The magnetization curve of a spin-½ Heisenberg strip with four sites, one triangle and one hexagon per cell

Each cell n ∈ ℤ has spins aₙ, bₙ, cₙ and dₙ of length ½ (ħ = 1), and

H = H₀ − h Sᶻ_total, with H₀ = Σₙ [aₙ·bₙ + aₙ·dₙ + aₙ·aₙ₊₁ + bₙ·aₙ₊₁ + cₙ·bₙ₊₁ + dₙ·cₙ₊₁].

Bound M, the ground state's Sᶻ per cell, for h ≥ 0.

Bounds on energies, M and h are rounded outwards (lower ones down, upper ones up). Widths come from the printed bounds.

Let e(h) be the ground-state energy per cell. At h = 1.8, the translates of

K = a₁·b₁ + a₁·d₁ + a₁·a₂ + b₁·a₂ + c₁·b₂ + d₁·c₂ − 1.2 aᶻ₁ − 0.6 aᶻ₂ − 0.7 bᶻ₁ − 1.1 bᶻ₂ − 0.9 cᶻ₁ − 0.9 cᶻ₂ − 1.8 dᶻ₁

add up to H. The lowest sectors of K begin at −2.231 for total Sᶻ = −½ (35 states), −3.030 for ½ (35), −3.04502 for 3/2 (21) and −3.035 for 5/2 (7). So e(1.8) ≥ −3.046.

Below, L ≤ e comes in the same way from clusters of up to ten spins, with the best added operator that cancels between translates. These are separate certificates, which are not printed, and L(1.8) = −2.855 improves on the bound from K. A matrix-product state with ⟨H₀⟩ ≤ ε and magnetization m (both rounded safely) gives e ≤ U = ε − hm, rounded up. Reversing all spins shows that M ≥ 0 for h > 0. A ground state at h is a trial state at h′, so (h′ − h)M ≤ U(h) − L(h′), and the best h′ on each side gives the last column. A cluster certificate proves M = 2 for h > 3.601.

h | ε | m | U | L | proved M
0 | −1.8816 | 0 | −1.8816 | −2.052 | within ±0.40
0.3 | −1.844 | 0.1752 | −1.8965 | −2.072 | 0 to 0.54
0.6 | −1.7698 | 0.3333 | −1.9697 | −2.13 | 0 to 0.69
0.9 | −1.6272 | 0.4999 | −2.0771 | −2.233 | 0.02 to 0.85
1.2 | −1.6271 | 0.5 | −2.2271 | −2.382 | 0.17 to 1.05
1.5 | −0.9606 | 1 | −2.4606 | −2.587 | 0.37 to 1.32
1.8 | −0.4391 | 1.3095 | −2.7962 | −2.855 | 0.69 to 1.57
2.1 | −0.0779 | 1.5 | −3.2279 | −3.279 | 1.24 to 1.64
2.4 | 0.0011 | 1.5337 | −3.6797 | −3.734 | 1.37 to 1.69
2.7 | 0.1638 | 1.5976 | −4.1497 | −4.206 | 1.45 to 1.73
3 | 0.3592 | 1.666 | −4.6388 | −4.701 | 1.51 to 1.77
3.3 | 0.6354 | 1.7535 | −5.1511 | −5.201 | 1.57 to 1.83
3.6 | 1.50001 | 2 | −5.69999 | −5.70001 | 1.66 to 2
3.9 | 1.5 | 2 | −6.3 | −6.3 | 2

The trial states stay at m ≈ 1/2 (1/4 of saturation) from h = 0.9 to 1.2, but with U − L up to 0.1559 there, M is held only loosely. The trial state at h = 1.2 has, averaged over n, ⟨aᶻₙ⟩ = 0.015, ⟨bᶻₙ⟩ = 0.278, ⟨cᶻₙ⟩ = −0.038, ⟨dᶻₙ⟩ = 0.245, ⟨aₙ·bₙ⟩ = −0.113, ⟨aₙ·dₙ⟩ = −0.259, ⟨aₙ·aₙ₊₁⟩ = −0.309, ⟨bₙ·aₙ₊₁⟩ = −0.083, ⟨cₙ·bₙ₊₁⟩ = −0.422 and ⟨dₙ·cₙ₊₁⟩ = −0.441.

At h = 1.2, the rows 0.3 and 1.8 give (−2.072 + 2.2271)/0.9 ≤ M ≤ (−2.2271 + 2.855)/0.6. That interval depends on the cluster (a run of sites in the order a₁, b₁, c₁, d₁, a₂, …) as follows. The row a₁…c₂ beats the −3.046 of K on the same cluster, because K has only simple weights and no other added operator.

best of up to three clusters of each length, by the sum of both L | L(0.3) | L(1.8) | M(1.2) | width, as a part of saturation | time
a₁…c₂ | −2.512 | −3.027 | 0 to 1.34 | 67% | 0.3 s
c₁…b₃ | −2.404 | −3.001 | 0 to 1.29 | 65% | 0.5 s
a₁…a₃ | −2.223 | −2.87 | 0.004 to 1.08 | 54% | 2 s
first table (up to 10 spins) | −2.072 | −2.855 | 0.17 to 1.05 | 44% | 8 s

The rounded table can't prove an exactly flat plateau, but it limits how wide one can be. A state of magnetization M has ⟨H₀⟩ ≥ L + hM for every row of the first table. To be a ground state it must lie at or below every trial energy, which is possible only between the fields listed here for chosen values of M.

M | ⟨H₀⟩ ≥ | lowest h | highest h
0 | −2.052 | 0 | (−1.7698 + 2.052)/0.3333 ≤ 0.85
1/2 | −1.782 | (−1.782 + 1.8816)/0.5 ≥ 0.19 | (−0.9606 + 1.782)/(1 − 0.5) ≤ 1.65
1 | −1.055 | (−1.055 + 1.6271)/(1 − 0.5) ≥ 1.14 | (−0.0779 + 1.055)/(1.5 − 1) ≤ 1.96